O(4) quantum rotors on the rectangular lattice

Each site of the infinite rectangular lattice has a unit vector n with 4 components, whose squared angular momentum L² has levels l(l + 2). A site has 2 horizontal bonds and 2 vertical bonds.
H = ½ Σ L_i² − Σ_horizontal n_i·n_j − 2 Σ_vertical n_i·n_j.
Bound the ground-state energy per site, e.

Bounds are rounded outwards (lower ones down, upper ones up). Gaps come from the printed bounds.

Write the coupling as −3n·γn, where the matrix γ has 1/6 on horizontal bonds and 1/3 on vertical bonds. Then −1 ≤ γ ≤ 1, and dropping L² gives e ≥ −3. Next give each bond the share |γ_ij| of its ends' kinetic energy. Its ground state is rotation invariant, and there it is |γ_ij| times the pendulum L² − 6 cos θ, with cos θ = n_i·n_j, which is tridiagonal on the zonal harmonics C_l, since cos θ C_l = ((l + 2)C_(l+1) + l C_(l−1))/(2l + 2). Its off-diagonal entries are negative, so putting any positive numbers in place of the C_l bounds it by the least ratio of a row's value to its C_l. Successive ratios C_l/C_(l−1) = 0.357, 0.209, 0.135, 0.107, 1, 1, … give at least −2.143. The shares add up to ½ per site, so e ≥ −1.072.

Completing a square gives L_i² ≥ div F_i − F_i² for any tangent field F_i. For a matrix B = b(γ), let F_i be the part of (Bn)_i tangent to the sphere, and s = n_i·(Bn)_i. Then L_i² ≥ 3(B_ii − s) + s² − (Bn)_i², and s² − 3s ≥ −9/4. What is left of H is a quadratic form in unit vectors, which its extreme eigenvalue bounds, so
e ≥ (3/2) tr b − 9/8 − ½ max(b² + 6γ),
with the trace taken per site and the maximum over −1 ≤ γ ≤ 1. Closed walks, with steps u = 1/6 and v = 1/3, give tr γ² = 2u² + 2v² = 5/18, tr γ⁴ = 6u⁴ + 24u²v² + 6v⁴ = 11/72 and tr γ⁶ = 20u⁶ + 180u⁴v² + 180u²v⁴ + 20v⁶ ≈ 0.105, while tr γ = tr γ³ = tr γ⁵ = 0.
b = 2.27 − 1.32γ has tr b = 2.27 and b² + 6γ = 5.1529 + 0.0072γ + 1.7424γ² ≤ 6.903, so e ≥ −1.172.
b = 2.48 − 1.38γ − 0.57γ² has tr b ≈ 2.32167 and b² + 6γ = 6.1504 − 0.8448γ − 0.9228γ² + 1.5732γ³ + 0.3249γ⁴ ≤ 6.283, so e ≥ −0.784.
b = 2.49 − 1.2γ − 0.52γ² − 0.32γ³ has tr b ≈ 2.34556 and b² + 6γ = 6.2001 + 0.024γ − 1.1496γ² − 0.3456γ³ + 1.0384γ⁴ + 0.3328γ⁵ + 0.1024γ⁶ ≤ 6.203, so e ≥ −0.709.
The spherical model's b = √(6 − 6γ) has tr b ≥ 2.3362 by Gauss quadrature, so e ≥ −0.621, which is the spin-wave energy less 9/8.

From above, independent rotors with |ψ|² = exp(κ cos θ) have ⟨cos θ⟩ = m(κ) = I₂(κ)/I₁(κ) and energy (3/8)κm − 3m². At κ = 3.3, m = 0.5989 and e ≤ −0.334. The bound from a Jastrow state, |ψ|² = exp(−0.49 × potential energy), is only −0.295. Let |ψ|² be the distribution of the directions of Gaussian vectors, each component with covariance R = (6 + 0.04 − 6γ)^(−1/2), plus 0.034 in every entry. Their correlation ρ ≥ 0.2377 and 0.3157 across bonds gives ⟨n_i·n_j⟩ = (9π/32)ρ ₂F₁(½, ½; 3; ρ²) ≥ 0.2110 and 0.2813. The kinetic energy is ⅛ of the Fisher information under rotations, which forgetting the lengths can't raise. So it is at most (3/2)(R_ii (R⁻¹)_ii − 1) ≤ 0.4224, and e ≤ 0.4224 − 0.2110 − 2 × 0.2813 ≤ −0.351.

The table collects the lower bounds, by the degree of b. Gaps to −0.351 are relative to the best trial state's |e|, 0.351.
method | e ≥ | gap | seconds
single bonds | −1.072 | 205% | –
degree 1 | −1.172 | 234% | 0.004
degree 2 | −0.784 | 123% | 0.006
degree 3 | −0.709 | 102% | 0.007
degree 5 | −0.650 | 85% | 0.02
degree 8 | −0.631 | 80% | 0.05
square root | −0.621 | 77% | 0.07
So −0.621 ≤ e ≤ −0.351. Second-order perturbation theory gives −(1 + 4)/12 ≈ −0.417, which isn't excluded. Spin waves give −3 + 3/2 × 2.336 ≈ 0.50, above a trial state.
The structure factor S(k) averages to n² = 1 over the zone. For k ≠ 0, reflection positivity caps each component's susceptibility at 1/ε, with ε = 6(1 − γ(k)), and its double commutator with H is 3/4. So S(k) ≤ ½√(12/ε), whose average is at most ½√12 × 0.535. The rest, at least 0.073, must sit at k = 0, which proves long-range order.

With the coupling scaled, and the better lower bound's gap relative to the size of the upper bound:
factor | e ≥ (bonds) | e ≥ (square root) | e ≤ | state | gap
1/8 | −0.02325 | −0.00870 | −0.00644 | Jastrow | 35%
1/4 | −0.0909 | −0.0350 | −0.0250 | Jastrow | 40%
1/2 | −0.332 | −0.144 | −0.091 | Jastrow | 58%
2 | −3.00 | −2.17 | −1.77 | product | 23%
4 | −7.48 | −6.12 | −5.61 | product | 9.1%
16 | −38.30 | −35.11 | −34.24 | product | 2.5%